Two proposed lower bounds for three attracting masses, 2, 3 and 5

In the 3D continuum (ħ = 1), three particles with masses 2, 3 and 5 have
H = p₁²/4 + p₂²/6 + p₃²/10 − 1/r₁₂ − 2/r₁₃ − 1/r₂₃.
E is the bottom of the spectrum at zero total momentum.
Test these claims.
(a) Replace each −g/r by its tangent in r², −3g/(2d) + gr²/(2d³), with g/d³ = 0.3mᵢmⱼ. All six modes then have frequency √3, so E ≥ 3√3 − 1.5·(1.8^(1/3) + 12^(1/3) + 4.5^(1/3)).
(b) Give the pairs 1/2, 7/10 and 4/5 of their own relative kinetic energy, which divides their ground states by those numbers: E ≥ −0.6/(1/2) − (20/7)/(7/10) − (15/16)/(4/5).

Final and intermediate bounds are rounded outwards (lower ones down, upper ones up) unless marked otherwise, with their coefficients rounded in the safe direction. Gaps come from the printed bounds.

1. A trial state. Any state's mean energy bounds E from above. Put r₁₂ = x + y, r₁₃ = x + z, r₂₃ = y + z, with volume r₁₂r₁₃r₂₃ dx dy dz. For the weight exp(−αx − βy − γz), let Π = αβγ. In units of 1/Π³, the overlap (the integral of 1) is 2(α + β + γ)(αβ + αγ + βγ) − 4Π, and the integral of 1/r₁₂ is 2α²β² + (α + β + γ)Π. By parts, ψ = e^(−F) has ⟨p²⟩ = ⟨∇²F⟩/2. Take ψ = exp(−r₁₂ − 2r₁₃ − 3r₂₃/2).
ψ² has (α, β, γ) = (6, 5, 7), Π = 210 and overlap 2·18·107 − 4·210 = 3012. 1/r₁₂ gives 2·30² + 3780 = 5580, 1/r₁₃ gives 2·42² + 3780 = 7308 and 1/r₂₃ gives 2·35² + 3780 = 6230.
Then p₁² gives 5580 + 2·7308 = 20196, p₂² gives 5580 + (3/2)·6230 = 14925 and p₃² gives 2·7308 + (3/2)·6230 = 23961. The kinetic energy is (1/4)·20196 + (1/6)·14925 + 0.1·23961 = 9932.6 and the net attraction is 5580 + 2·7308 + 6230 = 26426.
Multiplying the exponents by λ gives ⟨H⟩ ≤ 3.2977λ² − 8.7735λ. At λ ≈ 1.330, E ≤ −8.7735²/(4·3.2977) ≤ −5.835.

2. A bound that holds. Each of these momenta is conjugate to its pair's separation, and is squared using p₁ + p₂ + p₃ = 0:
k₁₂ = 0.4p₁ − 0.6p₂, k₁₂² = 0.4p₁² + 0.6p₂² − 0.24p₃²
k₁₃ = 2p₁/3 − p₃/3, k₁₃² = 2p₁²/3 − 2p₂²/9 + p₃²/3
k₂₃ = 3p₂/4 − p₃/4, k₂₃² = −3p₁²/16 + 3p₂²/4 + p₃²/4
The kinetic energy is at least 45k₁₂²/242 + 75k₁₃²/242 + 20k₂₃²/121, term by term:
p₁²: 0.4·(45/242) + (2/3)(75/242) − (3/16)(20/121) = 1/4
p₂²: 0.6·(45/242) − (2/9)(75/242) + (3/4)(20/121) = 1/6
p₃²: −0.24·(45/242) + (1/3)(75/242) + (1/4)(20/121) = 0.1
As ak² − g/r ≥ −g²/(4a), E ≥ −(1/(45/242) + 4/(75/242) + 1/(20/121))/4 ≥ −6.084.

3. The claims.
(a) comes to −2.540 (rounded down), and is false: the trial state lies at least 3.295 below it. −1/r is concave in r², so its tangents lie above it, and the number is an upper bound.
(b) comes to −6.454 (rounded down), and is sound. At zero total momentum the pairs' kinetic energies add up to the total with the weights (mᵢ + mⱼ)/10, which are 1/2, 7/10 and 4/5.

Result: −6.084 ≤ E ≤ −5.835. Relative to the trial state's total binding, 5.835, the gaps are 4.3% (shared kinetic energy) and 10.6% (claim (b)).